Freezing one spin at a time: a lower bound for a C₁₂H₁₂ hydrocarbon with one heptagon in the Hubbard model

The molecule is C₁₂H₁₂, with the SMILES C=CC=C1C=CC=C(C=C)C=C1. Its 12 carbons, numbered in that order, have one π orbital each, and the 12 bonds are 1–2–…–10, 11–12, 4–12 and 8–11. The Hamiltonian is H = −t Σ hᵢⱼ + U Σ nᵢ↑nᵢ↓, where hᵢⱼ = Σσ (c†ᵢσ cⱼσ + h.c.) hops along a bond. Here t = 1 and U = 2, so energies are in units of t.

We bound E₀, the lowest energy of this finite lattice model with 12 π electrons, from below using only 12×12 matrices.

Bounds are rounded outwards (lower ones down, upper ones up), unless marked “about”. Gaps and percentages come from the printed numbers.

The Hückel levels are −2.201, −1.804, −1.345, −1.202, −0.829, −0.138, 0.366, 0.589, 1.096, 1.383, 2.010 and 2.076, so 12 free electrons close a shell below a gap of 0.504. Minimizing the one-body part and the interaction separately gives about −15.04. From above, the best determinant found, which breaks spin symmetry with |n↑ − n↓| up to 0.48, gives −9.053 and a Lanczos vector of spin 0 over 853,776 determinants gives E₀ ≤ −9.953, a correlation energy of 0.900.

Every multiplet has a state with six electrons of each spin. Write H = H↑ + H↓, where H↑ has the up spins' one-body terms and half of the interaction. The down electrons don't move in H↑ (a Falicov–Kimball model), so its minimum is found by freezing them on six atoms, raising those by 1, and filling the lowest six levels. H↓ has the same minimum. There are 924 patterns, and all were bounded in interval arithmetic in 0.07 s. These are the lowest eight and the highest two. A bond is cut if just one of its ends holds a frozen electron.

frozen on | equivalent patterns | bonds cut | moving electrons there | energy ≥
{2, 4, 6, 8, 10, 12} | 1 | 11 | 1.76 | −5.2475
{2, 4, 5, 7, 9, 11} | 1 | 11 | 1.76 | −5.2355
{2, 4, 6, 8, 10, 11} | 1 | 11 | 1.76 | −5.2355
{2, 4, 6, 7, 9, 11} | 1 | 11 | 1.80 | −5.1955
{2, 4, 5, 7, 10, 11} | 1 | 10 | 1.86 | −5.1866
{1, 3, 5, 7, 9, 11} | 1 | 11 | 1.71 | −5.1752
{2, 4, 6, 7, 10, 11} | 1 | 10 | 1.87 | −5.1748
{2, 4, 6, 8, 9, 12} | 1 | 10 | 1.85 | −5.1678
{1, 2, 3, 4, 11, 12} | 1 | 2 | 2.19 | −4.6532
{1, 2, 3, 4, 9, 10} | 1 | 3 | 2.38 | −4.6216

With {2, 4, 6, 8, 10, 12} frozen, the filled levels are −1.707, −1.351, −0.939, −0.719, −0.485 and −0.046, and the next is 0.941. No pattern cuts more than its 11 bonds. Before rounding, the filled levels add up to the table's first energy, so E₀ ≥ 2×(−5.2475) = −10.4950. That closes 89% of the distance from −15.04 to the upper bound and leaves 60% of the correlation energy.

Nothing yet makes the frozen and the moving electrons share one density, as the two spins do at Sᶻ = 0 in any multiplet. Adding Σ wᵢ(nᵢ↑ − nᵢ↓) to H↑ and subtracting it from H↓ leaves H unchanged, and keeps the halves mirror images. A moving electron now pays wᵢ and a frozen one −wᵢ. The table gives densities per spin and atom for the pattern above, each rounded on its own, and tuned values of w, with w₁ = 0.

atom | frozen | moving | trial state | w
1 | 0 | 0.79 | 0.52 | 0
2 | 1 | 0.32 | 0.51 | 0.01
3 | 0 | 0.73 | 0.54 | 0.04
4 | 1 | 0.33 | 0.51 | −0.01
5 | 0 | 0.68 | 0.48 | −0.11
6 | 1 | 0.29 | 0.49 | −0.11
7 | 0 | 0.69 | 0.49 | −0.15
8 | 1 | 0.31 | 0.49 | −0.1
9 | 0 | 0.69 | 0.50 | 0.03
10 | 1 | 0.23 | 0.50 | −0.02
11 | 0 | 0.65 | 0.49 | −0.14
12 | 1 | 0.28 | 0.48 | −0.13

lowest patterns now | bonds cut | filled levels' sum ≥ | Σw over the pattern | energy ≥
{2, 4, 6, 8, 10, 12} | 11 | −5.5743 | −0.36 | −5.2143
{1, 3, 6, 8, 10, 12} | 11 | −5.5342 | −0.32 | −5.2142
{1, 3, 4, 6, 8, 10} | 10 | −5.4106 | −0.2 | −5.2106
{1, 2, 3, 4, 6, 9} | 6 | −5.2431 | −0.04 | −5.2031
{1, 2, 3, 4, 9, 11} | 6 | −5.2716 | −0.07 | −5.2016
{1, 3, 5, 7, 9, 12} | 11 | −5.5205 | −0.32 | −5.2005

So E₀ ≥ 2×(−5.2143) = −10.4286, and the gap shrinks by 12%, to 53% of the correlation energy. For other U and electron numbers N the same steps give:

U | N | a lowest pattern at w = 0 | bonds cut | E₀ ≥ | with tuned w | E₀ ≤ (determinant)
−4 | 12 | {1, 3, 5, 7, 9, 11} | 11 | −31.710 | −31.682 | −29.254
0.5 | 12 | {2, 4, 6, 8, 10, 12} | 11 | −13.687 | −13.633 | −13.525
4 | 12 | {2, 4, 6, 8, 10, 12} | 11 | −7.710 | −7.685 | −5.246
8 | 12 | {2, 4, 6, 8, 10, 12} | 11 | −4.817 | −4.815 | −2.718
16 | 12 | {2, 4, 6, 8, 10, 12} | 11 | −2.644 | −2.644 | −1.371
2 | 10 | {1, 3, 5, 10, 12} | 8 | −11.862 | −11.464 | −10.538
2 | 14 | {2, 3, 4, 6, 8, 9, 11} | 8 | −7.588 | −7.204 | −6.143